Raising a lower bound with many small moment matrices: one C–H σ bond and one Ge–C π bond of the molecule [CH2]=[Ge]=[CH2]

The molecule C₂H₄Ge (SMILES [CH2]=[Ge]=[CH2], with its heavy atoms numbered from the left). Bond lengths in Å: Ge–C3 1.85; C3–H6 1.09. We keep 4 electrons in 4 localized RHF/def2-SVP orbitals, and freeze the other 44. Filled in the mean field: 1 = σ(C3–H6), 2 = π(Ge–C3). Empty: 3 = π*(Ge–C3), 4 = σ*(C3–H6).

Let a_p and b_p remove an up and a down electron from orbital p, and E_pq = a_p†a_q + b_p†b_q. Then H = Σ h_pq E_pq + ½ Σ (pq|rs) (E_pq E_rs − δ_qr E_ps) is defined by these rounded integrals, with h_pq = h_qp and (pq|rs) = (qp|rs) = (rs|pq). Any others are set to zero. That can drop small repulsion integrals, apart from their mean field, which we add to h. With that and the rounding, this H is only a model of the active space. Energies are in millihartree.
h11 = −2052, h22 = −1396, h33 = −1124, h44 = −1178, h12 = −25, h13 = −25, h14 = −117, h23 = 277, h24 = −23, h34 = 21
(11|11) = 686, (11|22) = 353, (11|33) = 333, (11|44) = 631, (22|22) = 378, (22|33) = 355, (22|44) = 352, (33|33) = 361, (33|44) = 332, (44|44) = 634
(12|12) = 19, (13|13) = 18, (14|14) = 150, (23|23) = 109, (24|24) = 15, (34|34) = 14
(11|12) = 4, (11|13) = 18, (11|14) = 2, (11|23) = −117, (11|24) = 17, (22|12) = 7, (22|13) = −2, (22|14) = 64, (22|23) = −59, (22|24) = −2, (33|12) = 3, (33|14) = 65, (33|23) = −35, (33|24) = −3, (33|34) = 3, (44|12) = 2, (44|13) = 15, (44|14) = −10, (44|23) = −119, (44|24) = 13
(12|13) = −16, (12|14) = 10, (12|23) = −11, (12|24) = 12, (12|34) = −12, (13|14) = −3, (13|23) = 4, (13|24) = −11, (13|34) = 13, (14|23) = −41, (14|24) = −5, (14|34) = 7, (23|24) = −5, (23|34) = 2, (24|34) = −12

E₀ is the lowest energy of this finite-basis H for 4 electrons with total spin 0. ⟨H⟩ is linear in the moments γ_pq = ⟨E_pq⟩ and Γ(pq|rs) = ⟨E_pq E_rs⟩ − δ_qr γ_ps, the spin-free one- and two-electron reduced density matrices (RDMs). As H is real, we can take the state to be real, with γ_pq = γ_qp and Γ(pq|rs) = Γ(rs|pq) = Γ(qp|sr). Minimizing ⟨H⟩ over all values of the moments that meet a chosen set of necessary conditions is a semidefinite program, and gives a lower bound (the variational 2-RDM method, or bootstrap).

Our operators are the excitations E_pq, the triplet excitations M_pq = √6 b_p†a_q, the singlet pairs S_pq = b_q a_p + b_p a_q, the triplet pairs T_pq = √6 a_q a_p, the hole pairs S† and T†, and c_p = √2 a_p and c†. The square roots only clear fractions. Averaging a state over all directions of its spin leaves γ and Γ unchanged, so we always do so, for trial states too. Then γ and Γ determine the averages of our operators' products, through ⟨a_p†a_q⟩ = γ_pq/2, ⟨a_p†b_r†b_s a_q⟩ = [2Γ(pq|rs) + Γ(ps|rq)]/6 and ⟨a_p†a_r†a_s a_q⟩ = [Γ(pq|rs) − Γ(ps|rq)]/6, and the same with a and b exchanged.

The N-representability conditions that we impose are:
- Sum rules, two for the number of electrons and one for the total spin: Σ γ_pp = 4, Σ_r Γ(pq|rr) = 3γ_pq and Σ_r Γ(pr|rq) = 0.
- The square O†O has ⟨O†O⟩ ≥ 0 for every real combination O of the operators in a chosen basis, so that their moment matrix ⟨A†B⟩ is positive semidefinite. It has a block for each type of operator, and the constant 1 counts as type E. Complete blocks give the P (S, T), Q (S†, T†) and G (E, M) conditions.

For a cubic operator O, the three-body terms cancel in the anticommutator {O†, O} = O†O + OO†, which we take as its square. So ⟨{O†, O}⟩ ≥ 0 is one more condition on the same moments (Erdahl). Cubic operators in the basis get blocks of their own, with entries ⟨{A†, B}⟩. The blocks Ec and Ma hold the products E_pq c_r (spin 1/2) and M_pq a_r (spin 3/2), and if complete they give the T2 condition. Sc and Ta hold S_pq c_r (spin 1/2) and T_pq a_r (spin 3/2), and give T1. Not all are independent, as S_pq c_r + S_qr c_p + S_rp c_q = 0.

This H is small enough to diagonalize, so we do that first. To make a trial state, we take the main kets of the exact lowest state, and optimize and round their amplitudes. This trial state, which we don't normalize, gives an upper bound. In its kets, pq creates the singlet pair a_p†b_q† + a_q†b_p†, and pp creates a_p†b_p†.
ψ = 1000|11 22⟩ − 227|11 33⟩ − 86|22 44⟩ + 21|33 44⟩ − 17|12 34⟩ + 15|11 23⟩ + 12|11 34⟩ + 11|14 23⟩ − 10|22 33⟩ − 7|11 44⟩ + 6|13 22⟩ − 3|12 44⟩ + 3|22 34⟩ − 2|13 44⟩ − |23 44⟩
Its energy is U ≈ −4499.441, and its correlation energy, counted from its first ket, is 41. The orbitals hold 1.98, 1.90, 0.10 and 0.02 electrons. By the gap we mean U minus the lower bound, and by a gain or loss a rise or fall of the lower bound. We also use E₀ to judge our progress and decide when to stop.

We start with every linear and quadratic operator in the basis. The bound is then −4500.799.

Small matrices are cheaper than large ones, so instead of enlarging that basis we now choose small sets of operators of one type, and require each set's own moment matrix to be positive semidefinite. Sets may overlap. A step can start a new set, extend one, or merge two, and its cost is the number of new entries below the diagonal. At each step we look for moves that would rule out the current minimizer, and shortlist them by cheap estimates that use ψ. We try each candidate by solving again, and keep the one that gains most for its cost. Those that we show or work through are picked afterwards: the best of each sort of move, and a random sample of the others. Choices are made before rounding, and ties or very near ties are broken arbitrarily. Gains, losses and computed bounds follow from the rounded gaps, so a very small gain or loss shows as zero. Moments, matrix entries, weights and other diagnostics are each rounded from unrounded values, so they can disagree in the last digits, or show as zero when small. Numbers are computed in floating point unless they are called proved. Proved bounds are rounded outwards, and the windows between them come from the printed numbers, as do percentages. By the minimizer we mean the optimal moments, taken near their analytic centre if they aren't unique.

Steps 1 and 2, showing only what we keep:
step | gap | choice | cost | gain
1 | 1.358 | start {M12a4, M22a3} | 1 | 0.252
2 | 1.106 | start {M12a4, M21a4} | 1 | 0.249

The dual solution is a certificate: it writes ⟨H⟩ as the bound plus nonnegative terms, such as weighted squares. A term's slack is its value in ψ, so the slacks add up to the gap and show where the bound, or ψ, falls short. In a tight certificate, an operator's square can therefore have a large weight only if the operator nearly annihilates ψ. A certificate's split into squares isn't unique, so squares that we quote in different places can come from different splits.

Step 3. The gap is 0.857. We try 24 candidates, and show 6.
Terms with most slack, taking at most one from each block: the square of E33 + 0.98 E22 + 0.45 E23 − 1.96 + … with weight 168 has 0.18; the square of M21a4 + 0.08 M12a4 with weight 84 has 0.11; the square of M22a3 + 0.1 M12a4 with weight 130 has 0.09.
The off-diagonal moments that lower the minimizer's energy most, relative to ψ, are γ13 = 0.027 (0.011 in ψ; coefficient −50 in ⟨H⟩, counting every term with this moment), Γ(14|23) = 0.083 (0.075 in ψ; coefficient −82 in ⟨H⟩), Γ(14|22) = −0.003 (0.001 in ψ; coefficient 128 in ⟨H⟩) and γ24 = 0.012 (0.000 in ψ; coefficient −46 in ⟨H⟩).
For A = M12a3, B = M21a4 and C = M12a4,
⟨{A†, A}⟩ = 3γ11 − 2Γ(11|22) − 2Γ(11|33) − Γ(12|21) − Γ(13|31) + Γ(22|33) − Γ(23|32) = 0.0014
⟨{A†, B}⟩ = 0, ⟨{B†, B}⟩ = 3γ22 − 2Γ(11|22) + Γ(11|44) − Γ(12|21) − Γ(14|41) − 2Γ(22|44) − Γ(24|42) = 0.0020
⟨{A†, C}⟩ = −2Γ(11|34) − Γ(13|41) + Γ(22|34) − Γ(23|42) = 0.023, ⟨{B†, C}⟩ = −3Γ(12|12) = −0.026, ⟨{C†, C}⟩ = 3γ11 − 2Γ(11|22) − 2Γ(11|44) − Γ(12|21) − Γ(14|41) + Γ(22|44) − Γ(24|42) = 0.33
So O = A − 0.9B − 0.1C has ⟨{O†, O}⟩ = −0.0030, against 0.00078 in ψ.
candidate | a violated O | ⟨{O†, O}⟩ | in ψ | cost | gain
merge {M12a4, M22a3} and {M12a4, M21a4} | M21a4 + M22a3 + 0.2 M12a4 | −0.0033 | 0.0032 | 1 | 0.058
add M12a3 to {M12a4, M21a4} | M12a3 − 0.9 M21a4 − 0.1 M12a4 | −0.0030 | 0.00078 | 2 | 0.120
add M22a3 to {M12a4, M21a4} | M21a4 + M22a3 + 0.2 M12a4 | −0.0033 | 0.0032 | 2 | 0.058
add M32a4 to {M12a4, M21a4} | M21a4 + 0.1 M12a4 + 0.07 M32a4 | −0.0013 | 0.0024 | 2 | 0.075
start {M11a4, M12a3, M21a3, M22a3} | M12a3 + 0.7 M22a3 + 0.6 M11a4 + 0.2 M21a3 | −0.0072 | 0.0043 | 6 | 0.152
start {M32a4, M41a4, M42a4} | M41a4 + 0.3 M42a4 + 0.1 M32a4 | −0.0026 | 0.0012 | 3 | 0.044
We add M12a3 to {M12a4, M21a4}.

Step 4. The gap is 0.737. We try 21 candidates, and show 6.
The minimizer has Γ(11|24) = 0.033 (0.001 in ψ; coefficient 34 in ⟨H⟩). For A = S13c4, B = S12c3 and C = S22c4,
⟨{A†, A}⟩ = 4 − 2γ11 − 2γ33 − 2γ44 + 2Γ(11|33) + Γ(11|44) + 2Γ(13|31) + Γ(33|44) = −0.0001
⟨{A†, B}⟩ = γ24 − Γ(11|24) − Γ(12|41) + Γ(23|34) = 0.0028, ⟨{B†, B}⟩ = 4 − 2γ11 − 2γ22 − 2γ33 + 2Γ(11|22) + Γ(11|33) + 2Γ(12|21) + Γ(22|33) = 0.0073
⟨{A†, C}⟩ = 4Γ(12|32) = 0.029, ⟨{B†, C}⟩ = 2Γ(12|34) = 0.061, ⟨{C†, C}⟩ = 8 − 8γ22 − 4γ44 + 4Γ(22|22) + 4Γ(22|44) = 0.44
So O = A + 0.7B − 0.2C has ⟨{O†, O}⟩ = −0.0037, against 0.0054 in ψ.
candidate | a violated O | ⟨{O†, O}⟩ | in ψ | cost | gain
add M21a3 to {M12a4, M22a3} | M22a3 + 0.1 M12a4 + 0.05 M21a3 | −0.00070 | 0.0013 | 2 | 0.046
add M32a3 to {M12a4, M22a3} | M22a3 − 0.6 M32a3 + 0.1 M12a4 | −0.0019 | 0.0024 | 2 | 0.070
add M41a2 to {M12a4, M22a3} | M22a3 + 0.1 M12a4 − 0.01 M41a2 | −0.00072 | 0.00032 | 2 | 0.090
start {M11a2, M31a4} | M11a2 + 0.8 M31a4 | −0.0024 | 0.00047 | 1 | 0.008
start {M21a4, M43a4} | M21a4 + 0.9 M43a4 | −0.0028 | 0.0011 | 1 | 0.012
start {S12c3, S13c4, S22c4} | S13c4 + 0.7 S12c3 − 0.2 S22c4 | −0.0037 | 0.0054 | 3 | 0.063
We add M41a2 to {M12a4, M22a3}.

Step 5. The gap is 0.647. We try 20 candidates, and show 7.
candidate | a violated O | ⟨{O†, O}⟩ | in ψ | cost | gain
merge {M12a3, M12a4, M21a4} and {M12a4, M22a3, M41a2} | M21a4 + 0.9 M22a3 + 0.1 M12a4 − 0.03 M41a2 | −0.0044 | 0.0025 | 4 | 0.071
add M31a4 to {M12a3, M12a4, M21a4} | M21a4 + 0.6 M31a4 + 0.06 M12a4 | −0.0013 | 0.0014 | 3 | 0.075
add M32a4 to {M12a3, M12a4, M21a4} | M21a4 + 0.07 M32a4 + 0.06 M12a4 | −0.00080 | 0.0016 | 3 | 0.084
add M21a4 to {M12a4, M22a3, M41a2} | M21a4 + 0.9 M22a3 + 0.1 M12a4 − 0.03 M41a2 | −0.0044 | 0.0025 | 3 | 0.066
start {M11a2, M31a4} | M11a2 + 0.8 M31a4 | −0.0021 | 0.00047 | 1 | 0.005
start {M21a4, M43a4} | M21a4 + 0.8 M43a4 | −0.0024 | 0.0011 | 1 | 0.010
start {M22a3, M32a3, M41a3} | M32a3 − 0.5 M22a3 + 0.1 M41a3 | −0.0028 | 0.0024 | 3 | 0.048
We add M32a4 to {M12a3, M12a4, M21a4}.

Step 6. The gap is 0.563. We try 19 candidates, and show 8.
candidate | a violated O | ⟨{O†, O}⟩ | in ψ | cost | gain
add M31a2 to {M12a3, M12a4, M21a4, M32a4} | M21a4 + 0.05 M12a4 + 0.02 M31a2 | −0.00067 | 0.00070 | 4 | 0.092
start {M11a2, M31a4} | M11a2 + 0.7 M31a4 | −0.0029 | 0.00055 | 1 | 0.011
start {M11a4, M21a3} | M11a4 + 0.1 M21a3 | −0.0014 | 0.00091 | 1 | 0.022
start {M32a3, M32a4, M41a3} | M32a3 − 0.1 M32a4 + 0.1 M41a3 | −0.0018 | 0.0022 | 3 | 0.050
start {S13c4, S22c1} | S13c4 + 0.01 S22c1 | −0.0017 | 0.00058 | 1 | 0.008
start {S13c4, S33c1} | S13c4 − 0.03 S33c1 | −0.0016 | 0.00056 | 1 | 0.007
start {S13c4, S33c2} | S13c4 − 0.3 S33c2 | −0.0019 | 0.0010 | 1 | 0.009
start {S14c2, S22c3} | S22c3 + 0.7 S14c2 | −0.0024 | 0.0019 | 1 | 0.009
We add M31a2 to {M12a3, M12a4, M21a4, M32a4}.

Step 7. The gap is 0.471. We try 18 candidates, and show 7.
Terms with most slack: the square of E23 + 0.7 E33 + 0.66 E22 − 1.35 + … with weight 130 has 0.13; the square of S23† − 0.8 S14† − 0.66 S22† − 0.55 S12† + … with weight 14 has 0.05.
The minimizer has Γ(11|13) = 0.0097 (0.0113 in ψ; coefficient 36 in ⟨H⟩) and Γ(11|33) = 0.1944 (0.1977 in ψ). For A = S13c4, B = S11c4 and C = S22c4,
⟨{A†, A}⟩ = 4 − 2γ11 − 2γ33 − 2γ44 + 2Γ(11|33) + Γ(11|44) + 2Γ(13|31) + Γ(33|44) = 0.001
⟨{A†, B}⟩ = −4γ13 + 4Γ(11|13) + 2Γ(13|44) = −0.0048, ⟨{B†, B}⟩ = 8 − 8γ11 − 4γ44 + 4Γ(11|11) + 4Γ(11|44) = 0.003
⟨{A†, C}⟩ = 4Γ(12|32) = 0.012, ⟨{B†, C}⟩ = 4Γ(12|12) = 0.026, ⟨{C†, C}⟩ = 8 − 8γ22 − 4γ44 + 4Γ(22|22) + 4Γ(22|44) = 0.43
So O = A + 0.9B − 0.1C has ⟨{O†, O}⟩ = −0.0080, against 0.0017 in ψ.
candidate | a violated O | ⟨{O†, O}⟩ | in ψ | cost | gain
add M32a3 to {M12a4, M22a3, M41a2} | M22a3 − 0.7 M32a3 + 0.1 M12a4 | −0.0018 | 0.0030 | 3 | 0.079
start {M21a2, M21a4, M43a4} | M21a4 + 0.7 M21a2 + 0.7 M43a4 | −0.0057 | 0.0045 | 3 | 0.020
start {M31a3, M32a4, M33a4} | M31a3 + 0.8 M33a4 − 0.2 M32a4 | −0.0035 | 0.0025 | 3 | 0.026
start {S11c4, S13c4} | S13c4 + 0.8 S11c4 | −0.0048 | 0.0031 | 1 | 0.012
start {S11c4, S13c4, S22c4} | S13c4 + 0.9 S11c4 − 0.1 S22c4 | −0.0080 | 0.0017 | 3 | 0.029
start {S13c2, S33c2} | S13c2 − 0.7 S33c2 | −0.0027 | 0.0023 | 1 | 0.006
start {S22c3, S24c3} | S24c3 − 0.8 S22c3 | −0.0054 | 0.0033 | 1 | 0.014
We add M32a3 to {M12a4, M22a3, M41a2}.

Step 8. The gap is 0.392. We try 19 candidates, and show 5.
candidate | a violated O | ⟨{O†, O}⟩ | in ψ | cost | gain
add M21a2 to {M12a3, M12a4, M21a4, M31a2, M32a4} | M21a2 + M21a4 + 0.1 M32a4 + 0.03 M31a2 | −0.0060 | 0.0012 | 5 | 0.027
start {M11a3, M21a4, M41a4} | M21a4 − 0.6 M41a4 + 0.5 M11a3 | −0.0041 | 0.0021 | 3 | 0.015
start {M12a3, M22a4} | M12a3 + 0.6 M22a4 | −0.0018 | 0.0022 | 1 | 0.003
start {M31a4, M42a4} | M31a4 + 0.6 M42a4 | −0.0018 | 0.0012 | 1 | 0.003
start {S11c4, S23c1} | S11c4 + 0.7 S23c1 | −0.0026 | 0.0025 | 1 | 0.012
We start {S11c4, S23c1}.

Step 9. The gap is 0.380. We try 19 candidates, and show 6.
candidate | a violated O | ⟨{O†, O}⟩ | in ψ | cost | gain
add M21a3 to {M12a3, M12a4, M21a4, M31a2, M32a4} | M12a3 + 0.24 M21a3 − 0.05 M31a2 − 0.04 M12a4 | −0.00074 | 0.0012 | 5 | 0.017
add M41a4 to {M12a3, M12a4, M21a4, M31a2, M32a4} | M41a4 − 0.9 M21a4 − 0.1 M12a4 + 0.1 M32a4 | −0.0028 | 0.0035 | 5 | 0.017
add S13c4 to {S11c4, S23c1} | S11c4 + 0.9 S13c4 + 0.5 S23c1 | −0.0059 | 0.0015 | 2 | 0.015
start {S11c4, S13c4} | S13c4 + 0.9 S11c4 | −0.0025 | 0.0036 | 1 | 0.002
start {S12c3, S14c3, S22c4, S33c2} | S12c3 + 0.8 S33c2 + 0.5 S14c3 − 0.1 S22c4 | −0.0065 | 0.0025 | 6 | 0.030
start {S12c3, S22c4, S33c2} | S12c3 + 0.6 S33c2 − 0.1 S22c4 | −0.0024 | 0.0028 | 3 | 0.006
We add S13c4 to {S11c4, S23c1}.

Step 10. The gap is 0.365. We try 19 candidates, and show 7.
Slack in each block or other part of the certificate, leaving out any that rounds to zero: E 0.207, M 0.026, S 0.030, S† 0.027, Ma 0.062, Sc 0.013.
candidate | a violated O | ⟨{O†, O}⟩ | in ψ | cost | gain
add M21a2 to {M12a3, M12a4, M21a4, M31a2, M32a4} | M21a4 + 0.9 M21a2 + 0.03 M31a2 | −0.0051 | 0.0032 | 5 | 0.032
add M21a3 to {M12a3, M12a4, M21a4, M31a2, M32a4} | M12a3 + 0.24 M21a3 − 0.05 M31a2 − 0.04 M12a4 | −0.00091 | 0.0012 | 5 | 0.029
add M41a4 to {M12a3, M12a4, M21a4, M31a2, M32a4} | M21a4 − 0.7 M41a4 + 0.06 M12a4 | −0.0021 | 0.0021 | 5 | 0.025
start {S11c3, S22c3, S24c3} | S22c3 − 0.9 S24c3 − 0.1 S11c3 | −0.0050 | 0.0041 | 3 | 0.013
start {S12c3, S22c3, S24c3} | S24c3 − 0.9 S22c3 + 0.3 S12c3 | −0.0045 | 0.0031 | 3 | 0.009
start {S22c3, S22c4, S24c3} | S22c3 − S24c3 − 0.1 S22c4 | −0.0066 | 0.0024 | 3 | 0.015
start {S22c3, S24c3} | S24c3 − 0.9 S22c3 | −0.0036 | 0.0038 | 1 | 0.006
We add M21a2 to {M12a3, M12a4, M21a4, M31a2, M32a4}.

Step 11. The gap is 0.333. We try 19 candidates, and show 5.
Terms with most slack: the square of E23 − 0.86 E14 + 0.26 E32 − 0.14 + … with weight 130 has 0.11; the square of M22a3 − 0.13 M32a3 + 0.08 M12a4 + … with weight 179 has 0.035.
For A = M22a3, B = M11a4, C = M12a4 and D = M41a2,
⟨{A†, A}⟩ = 3γ22 − 3Γ(22|22) − Γ(22|33) − 2Γ(23|32) = 0.00339
⟨{A†, B}⟩ = 0, ⟨{B†, B}⟩ = 3γ11 − 3Γ(11|11) − Γ(11|44) − 2Γ(14|41) = 0.0038
⟨{A†, C}⟩ = −2Γ(12|34) − Γ(14|32) = −0.0301, ⟨{B†, C}⟩ = −3Γ(11|12) + Γ(12|44) − Γ(14|42) = 0.0102, ⟨{C†, C}⟩ = 3γ11 − 2Γ(11|22) − 2Γ(11|44) − Γ(12|21) − Γ(14|41) + Γ(22|44) − Γ(24|42) = 0.325
⟨{A†, D}⟩ = 2Γ(13|24) + Γ(14|23) = 0.099, ⟨{B†, D}⟩ = −3Γ(14|24) = −0.035, ⟨{C†, D}⟩ = 3Γ(14|14) = −0.52, ⟨{D†, D}⟩ = 3γ44 + Γ(11|22) − 2Γ(11|44) − Γ(12|21) − Γ(14|41) − 2Γ(22|44) − Γ(24|42) = 5.66
So O = A − 0.3B + 0.08C − 0.01D has ⟨{O†, O}⟩ = −0.00029, against 0.00019 in ψ.
candidate | a violated O | ⟨{O†, O}⟩ | in ψ | cost | gain
add M11a3 to {M12a4, M22a3, M32a3, M41a2} | M11a3 − 0.1 M12a4 + 0.02 M41a2 | −0.0020 | 0.00025 | 4 | 0.034
add M11a4 to {M12a4, M22a3, M32a3, M41a2} | M22a3 − 0.3 M11a4 + 0.08 M12a4 − 0.01 M41a2 | −0.00029 | 0.00019 | 4 | 0.025
start {S11c3, S12c4} | S12c4 − 0.13 S11c3 | −0.00086 | 0.0015 | 1 | 0.001
start {S12c3, S22c4, S33c4} | S12c3 − 0.35 S22c4 − 0.06 S33c4 | −0.0029 | 0.0013 | 3 | 0.012
start {S33c2, S34c2, S44c2} | S33c2 + 0.4 S34c2 − 0.1 S44c2 | −0.0014 | 0.0018 | 3 | 0.009
We add M11a3 to {M12a4, M22a3, M32a3, M41a2}.

Step 12. The gap is 0.299. We try 23 candidates, and show 8.
candidate | a violated O | ⟨{O†, O}⟩ | in ψ | cost | gain
add M21a3 to {M12a3, M12a4, M21a2, M21a4, M31a2, M32a4} | M21a2 + 0.4 M12a3 + 0.1 M21a3 + 0.06 M32a4 | −0.00061 | 0.00055 | 6 | 0.038
add M11a4 to {M11a3, M12a4, M22a3, M32a3, M41a2} | M11a3 + 0.4 M11a4 − 0.13 M12a4 + 0.02 M41a2 | −0.00051 | 0.00037 | 5 | 0.032
add M13a4 to {M11a3, M12a4, M22a3, M32a3, M41a2} | M22a3 − 0.3 M32a3 + 0.07 M12a4 − 0.01 M41a2 + 0.007 M13a4 | −0.00017 | 0.00032 | 5 | 0.017
add M21a2 to {M11a3, M12a4, M22a3, M32a3, M41a2} | M11a3 + 0.5 M21a2 − 0.1 M12a4 + 0.02 M41a2 | −0.0011 | 0.00092 | 5 | 0.010
start {M11a2, M31a4} | M31a4 + 0.9 M11a2 | −0.00074 | 0.00028 | 1 | 0.000
start {S13c4, S24c1} | S24c1 + 0.7 S13c4 | −0.00022 | 0.00048 | 1 | 0.003
start {S14c3, S33c2} | S33c2 + 0.6 S14c3 | −0.00069 | 0.00043 | 1 | 0.000
start {S23c1, S23c4, S24c1, S33c1} | S24c1 + 0.9 S23c4 + 0.5 S23c1 + 0.14 S33c1 | −0.0028 | 0.0019 | 6 | 0.010
We add M11a4 to {M11a3, M12a4, M22a3, M32a3, M41a2}.

Step 13. The gap is 0.267. We try 22 candidates, and show 6.
Slack by part: E 0.126, M 0.009, S 0.023, S† 0.036, Ma 0.063, Sc 0.010.
The minimizer has Γ(23|44) = 0.0018 (0.0003 in ψ; coefficient −238 in ⟨H⟩) and γ44 = 0.0180 (0.0174 in ψ). For A = S24c1 and B = S13c4,
⟨{A†, A}⟩ = 4 − 2γ11 − 2γ22 − 2γ44 + Γ(11|22) + Γ(11|44) + 2Γ(22|44) + 2Γ(24|42) = 0.00027
⟨{A†, B}⟩ = γ23 − Γ(11|23) − Γ(12|31) − Γ(23|44) − Γ(24|43) = −0.00050, ⟨{B†, B}⟩ = 4 − 2γ11 − 2γ33 − 2γ44 + 2Γ(11|33) + Γ(11|44) + 2Γ(13|31) + Γ(33|44) = 0.00057
So O = A + 0.7B has ⟨{O†, O}⟩ = −0.00015, against 0.00048 in ψ.
candidate | a violated O | ⟨{O†, O}⟩ | in ψ | cost | gain
add M11a2 to {M12a3, M12a4, M21a2, M21a4, M31a2, M32a4} | M21a2 + 0.5 M11a2 + 0.06 M32a4 + 0.02 M31a2 | −0.00047 | 0.00060 | 6 | 0.011
add M21a3 to {M12a3, M12a4, M21a2, M21a4, M31a2, M32a4} | M21a2 + 0.4 M12a3 + 0.1 M21a3 + 0.06 M32a4 | −0.00056 | 0.00055 | 6 | 0.033
add M33a4 to {M12a3, M12a4, M21a2, M21a4, M31a2, M32a4} | M33a4 − 0.8 M12a3 − 0.07 M32a4 | −0.0012 | 0.0011 | 6 | 0.020
start {M11a2, M31a4, M33a4} | M31a4 + 0.8 M11a2 − 0.4 M33a4 | −0.0018 | 0.00033 | 3 | 0.003
start {M21a2, M21a3, M42a3} | M21a2 − 0.9 M42a3 + 0.1 M21a3 | −0.0015 | 0.0010 | 3 | 0.002
start {S13c4, S24c1} | S24c1 + 0.7 S13c4 | −0.00015 | 0.00048 | 1 | 0.002
We add M21a3 to {M12a3, M12a4, M21a2, M21a4, M31a2, M32a4}.

Step 14. The gap is 0.234. We try 21 candidates, and show 5.
Terms with most slack: the square of E14 − 0.31 E23 − 0.11 E32 − 0.12 + … with weight 315 has 0.06; the square of M22a3 − 0.26 M11a3 − 0.23 M32a3 − 0.18 M11a4 + … with weight 97 has 0.036; the square of M14 − 0.09 M41 − 0.07 M13 + 0.06 M44 + … with weight 99 has 0.020.
candidate | a violated O | ⟨{O†, O}⟩ | in ψ | cost | gain
add M13a4 to {M11a3, M11a4, M12a4, M22a3, M32a3, M41a2} | M22a3 + 0.6 M11a3 − 0.4 M32a3 + 0.007 M13a4 | −0.00014 | 0.00042 | 6 | 0.013
add M31a4 to {M12a3, M12a4, M21a2, M21a3, M21a4, M31a2, M32a4} | M21a4 + 0.5 M31a4 + 0.05 M12a4 + 0.02 M32a4 + 0.01 M31a2 | −0.00032 | 0.00030 | 7 | 0.028
start {M21a3, M31a4, M32a4, M33a4} | M33a4 − 0.7 M31a4 + 0.1 M21a3 − 0.06 M32a4 | −0.0021 | 0.0011 | 6 | 0.009
start {S13c2, S14c2, S22c3, S33c2} | S22c3 − 0.9 S33c2 − 0.8 S13c2 + 0.6 S14c2 | −0.0040 | 0.0032 | 6 | 0.006
start {S13c4, S24c1} | S24c1 + 0.9 S13c4 | −0.00036 | 0.00070 | 1 | 0.004
We add M31a4 to {M12a3, M12a4, M21a2, M21a3, M21a4, M31a2, M32a4}.

Step 15. The gap is 0.206. We try 18 candidates, and show 7.
The minimizer has Γ(11|24) = 0.026 (0.001 in ψ; coefficient 34 in ⟨H⟩) and γ13 = 0.0129 (0.0111 in ψ; coefficient −50 in ⟨H⟩). For A = S33c2, B = S13c2 and C = S14c3,
⟨{A†, A}⟩ = 8 − 4γ22 − 8γ33 + 4Γ(22|33) + 4Γ(33|33) = 0.0018
⟨{A†, B}⟩ = −4γ13 + 2Γ(13|22) + 4Γ(13|33) = −0.0017, ⟨{B†, B}⟩ = 4 − 2γ11 − 2γ22 − 2γ33 + Γ(11|22) + 2Γ(11|33) + 2Γ(13|31) + Γ(22|33) = 0.000
⟨{A†, C}⟩ = −2Γ(12|43) − 2Γ(13|42) = −0.0047, ⟨{B†, C}⟩ = γ24 − Γ(11|24) − Γ(12|41) + Γ(23|34) = 0.0013, ⟨{C†, C}⟩ = 4 − 2γ11 − 2γ33 − 2γ44 + Γ(11|33) + 2Γ(11|44) + 2Γ(14|41) + Γ(33|44) = 0.006
So O = A + 0.5B + 0.5C has ⟨{O†, O}⟩ = −0.0025, against 0.00070 in ψ.
candidate | a violated O | ⟨{O†, O}⟩ | in ψ | cost | gain
add M33a4 to {M12a3, M12a4, M21a2, M21a3, M21a4, M31a2, M31a4, M32a4} | M33a4 − 0.8 M12a3 − 0.07 M32a4 | −0.0021 | 0.0011 | 8 | 0.041
add M42a3 to {M12a3, M12a4, M21a2, M21a3, M21a4, M31a2, M31a4, M32a4} | M42a3 − 0.8 M21a2 | −0.0017 | 0.0011 | 8 | 0.023
start {M11a2, M31a4} | M11a2 + M31a4 | −0.0030 | 0.00037 | 1 | 0.012
start {M11a2, M31a4, M33a4} | M31a4 + 0.9 M11a2 − 0.4 M33a4 | −0.0037 | 0.00039 | 3 | 0.017
start {M21a4, M43a4} | M43a4 + 0.9 M21a4 | −0.0020 | 0.0010 | 1 | 0.008
start {S13c2, S14c3, S33c2} | S33c2 + 0.5 S13c2 + 0.5 S14c3 | −0.0025 | 0.00070 | 3 | 0.011
start {S13c2, S33c2} | S13c2 + 0.7 S33c2 | −0.0011 | 0.00067 | 1 | 0.004
We start {M11a2, M31a4}.

Step 16. The gap is 0.194. We try 20 candidates, and show 8.
Slack by part: E 0.083, M 0.029, S 0.012, S† 0.018, T 0.001, T† 0.002, Ma 0.043, Sc 0.006.
The minimizer has Γ(13|22) = 0.026 (0.022 in ψ; coefficient −4 in ⟨H⟩). For A = S24c1, B = S23c4 and C = S33c1,
⟨{A†, A}⟩ = 4 − 2γ11 − 2γ22 − 2γ44 + Γ(11|22) + Γ(11|44) + 2Γ(22|44) + 2Γ(24|42) = 0.0002
⟨{A†, B}⟩ = γ13 − Γ(12|23) − Γ(13|22) + Γ(14|43) = −0.0011, ⟨{B†, B}⟩ = 4 − 2γ22 − 2γ33 − 2γ44 + 2Γ(22|33) + Γ(22|44) + 2Γ(23|32) + Γ(33|44) = 0.0077
⟨{A†, C}⟩ = 4Γ(23|43) = −0.007, ⟨{B†, C}⟩ = 2Γ(14|32) = −0.047, ⟨{C†, C}⟩ = 8 − 4γ11 − 8γ33 + 4Γ(11|33) + 4Γ(33|33) = 0.44
So O = A + 0.5B + 0.07C has ⟨{O†, O}⟩ = −0.0011, against 0.0010 in ψ.
candidate | a violated O | ⟨{O†, O}⟩ | in ψ | cost | gain
merge {M12a3, M12a4, M21a2, M21a3, M21a4, M31a2, M31a4, M32a4} and {M11a2, M31a4} | M21a2 + 0.6 M11a2 + 0.06 M32a4 + 0.02 M31a2 | −0.00088 | 0.00074 | 7 | 0.017
add M22a4 to {M11a3, M11a4, M12a4, M22a3, M32a3, M41a2} | M11a3 − 0.4 M11a4 − 0.3 M22a4 − 0.12 M12a4 + 0.02 M41a2 | −0.00021 | 0.00033 | 6 | 0.008
add M33a4 to {M12a3, M12a4, M21a2, M21a3, M21a4, M31a2, M31a4, M32a4} | M33a4 − 0.7 M31a4 + 0.1 M21a3 − 0.05 M32a4 | −0.0020 | 0.0011 | 8 | 0.029
add M42a3 to {M12a3, M12a4, M21a2, M21a3, M21a4, M31a2, M31a4, M32a4} | M42a3 − 0.9 M21a2 − 0.5 M12a3 − 0.1 M21a3 | −0.00060 | 0.00060 | 8 | 0.011
add S24c3 to {S11c4, S13c4, S23c1} | S13c4 − 0.7 S24c3 + 0.4 S23c1 | −0.00061 | 0.00043 | 3 | 0.007
start {S13c2, S24c1, S33c1, S34c2} | S24c1 − 0.7 S13c2 − 0.5 S34c2 + 0.1 S33c1 | −0.0014 | 0.0012 | 6 | 0.010
start {S23c4, S24c1, S33c1} | S24c1 + 0.5 S23c4 + 0.07 S33c1 | −0.0011 | 0.0010 | 3 | 0.006
start {S24c1, S33c1, S34c2} | S24c1 − 0.4 S34c2 + 0.07 S33c1 | −0.00057 | 0.00084 | 3 | 0.004
We add M33a4 to {M12a3, M12a4, M21a2, M21a3, M21a4, M31a2, M31a4, M32a4}.

Steps 17 to 22, showing only what we keep:
step | gap | choice | cost | gain
17 | 0.165 | add M23a4 to {M12a3, M12a4, M21a2, M21a3, M21a4, M31a2, M31a4, M32a4, M33a4} | 9 | 0.017
18 | 0.148 | add M31a2 to {M11a3, M11a4, M12a4, M22a3, M32a3, M41a2} | 6 | 0.010
19 | 0.138 | add M31a4 to {M11a3, M11a4, M12a4, M22a3, M31a2, M32a3, M41a2} | 7 | 0.007
20 | 0.131 | add M21a3 to {M11a3, M11a4, M12a4, M22a3, M31a2, M31a4, M32a3, M41a2} | 8 | 0.007
21 | 0.124 | add M41a2 to {M12a3, M12a4, M21a2, M21a3, M21a4, M23a4, M31a2, M31a4, M32a4, M33a4} | 10 | 0.007
22 | 0.117 | add M42a3 to {M12a3, M12a4, M21a2, M21a3, M21a4, M23a4, M31a2, M31a4, M32a4, M33a4, M41a2} | 11 | 0.013

We stop here, because the gap meets our target of 0.107. We did try 20 more candidates, which would have gained up to 0.008, but we leave them out. We end with 4 sets and 106 entries, for which the bound is −4499.545 and the gap is 0.104:
set | loss if removed
M11a2, M31a4 | 0.000
M11a3, M11a4, M12a4, M21a3, M22a3, M31a2, M31a4, M32a3, M41a2 | 0.882
M12a3, M12a4, M21a2, M21a3, M21a4, M23a4, M31a2, M31a4, M32a4, M33a4, M41a2, M42a3 | 0.524
S11c4, S13c4, S23c1 | 0.003
Merging all the sets of each type would take 139 entries and leave a gap of 0.086.

Completing every cubic block would leave a gap of 0.028.

The sum-of-squares certificate for the conditions that we chose, rounded to rational numbers and verified in exact arithmetic, proves E₀ ≥ −4499.545. These are some of its main squares:
weight | operator | slack
321 | E14 − 0.21 E23 + 0.09 E41 − 0.09 E32 + … | 0.045
89 | S22† + 0.23 S12† + 0.23 S33† + 0.13 S11† + … | 0.007
115 | M21a4 + 0.38 M12a3 − 0.26 M42a3 + 0.18 M31a4 + … | 0.002
104 | M11a3 − 0.12 M12a4 − 0.06 M21a3 + … | 0.005
94 | M21a2 + 0.13 M33a4 + 0.11 M32a4 − 0.08 M31a4 + … | 0.005
81 | M22a3 − 0.41 M11a4 + 0.23 M31a4 − 0.18 M32a3 + … | 0.006
To see why S22† and S33† go together, note that S22†|11 33⟩ = S33†|11 22⟩. These kets have amplitudes −227 and 1000 in ψ, so they cancel in S22† + 0.23 S33†. Its square averages to 0.0014 in ψ, against 0.20 for S22† alone.
Since M21a4 takes an electron from the nearly empty σ*(C3–H6), and its adjoint puts an electron into the nearly full σ(C3–H6), both nearly annihilate ψ, and its square averages to only 0.0019 there.
Since M31a4 takes an electron from the nearly empty σ*(C3–H6), and its adjoint puts an electron into the nearly full σ(C3–H6), both nearly annihilate ψ, and its square averages to only 0.0009 there.

With the trial state, we have proved −4499.545 ≤ E₀ ≤ −4499.440, a window of 0.105, or 0.26% of ψ's correlation energy. Our earlier diagonalization gave E₀ ≈ −4499.466, so the lower bound is off by 0.079 and the upper by 0.026.